39 electrons in a three-dimensional parabolic dot

N = 39 electrons have H = Σ½(pᵢ² + rᵢ²) + ΣV(rᵢⱼ) on ℝ³, in oscillator units, with V = 4/r for each of 741 pair distances r. This is Hooke's atom with ω = 1/16 in atomic units. E is the ground-state energy.

Bounds are rounded outwards (lower ones down, upper ones up), and the constants in the tangent and Onsager bounds in the safe direction. Gaps come from the printed numbers.

Filling shells gives 2 × 1.5 + 6 × 2.5 + 12 × 3.5 + 19 × 4.5 = 145.5 for V = 0, of which 144 is internal. Keeping fractions x of the internal kinetic energy and y of the trap leaves 144√(xy).

Tangent: convexity in r² gives 1/r ≥ 3/(2 × 5.5) − r²/(2 × 5.5³). Over 741 pairs that uses 39 × 4/5.5³ ≤ 0.93765 of the trap, so E ≥ 1.5 + 144√0.06235 + 4446/5.5, at least 845.82.

Pairs: give them 0.9 of the kinetic energy and 0.99 of the trap, as 1.8p²/39 + 0.99r²/78 + 4/r each. Its levels are certified to be at least 1.1530 if even and 1.1562 if odd, and the Young diagram [2¹⁹,1] allows the most even pairs, (741 − 342)/2 = 199.5. So E ≥ 1.5 + 144√(0.1 × 0.01) + 199.5 × 1.1530 + 541.5 × 1.1562 ≥ 862.15. Giving them everything, as Hall and Post do, yields 862.49, which is better.

Onsager: centre a countercharge 39 on the centre of mass, ρ = 0, filling a ball of radius 5.5. Its potential is at least 58.5(1 − ρ²/90.75)/5.5, and its self-energy is 912.6/5.5. Spreading each electron in a ball of radius 5.5/∛39 costs at most 0.9∛39/5.5. As field energy is positive, ΣV + 0.937641 × ½Σρᵢ² ≥ 4 × (248.8909 − 21.6421) up to rounding, so E ≥ 1.5 + 144√0.062359 + 908.9952, at least 946.45.

From above, average the C(20, 19) determinants of least quanta at internal frequency Ω. By relative quanta q, with 1/r in units of √(Ω/2π):
q | pairs | ⟨1/r⟩ | product
0 | 1695/32 | 2 | 105.938
1 | 7947/32 | 4/3 | 331.125
2 | 1431/16 | 7/6 | 104.344
3 | 3525/16 | 1 | 220.313
4 | 1575/32 | 11/12 | 45.117
5 | 2331/32 | 5/6 | 60.703
6 | 63/8 | 25/32 | 6.152
The sum is 873.692, so the energy is 1.5 + 72(Ω + 1/Ω) + 1394.211√Ω, and Ω = 0.21 gives E ≤ 998.39.

Relative to the shift 998.39 − 145.5, the gaps are 18% for the tangent, 16% for pairs and 6.1% for Onsager, so 946.45 ≤ E ≤ 998.39.

For other N:
N | free | tangent point | tangent bound | radius | Onsager | Ω | upper
19 | 56.5 | 4.4 | 252.74 | 4.35 | 273.53 | 0.27 | 295.87
38 | 141 | 5.45 | 809.90 | 5.45 | 905.40 | 0.22 | 955.88
40 | 150 | 5.55 | 882.33 | 5.5 | 988.30 | 0.21 | 1041.58
78 | 367 | 6.9 | 2694.74 | 6.85 | 3086.35 | 0.17 | 3203.54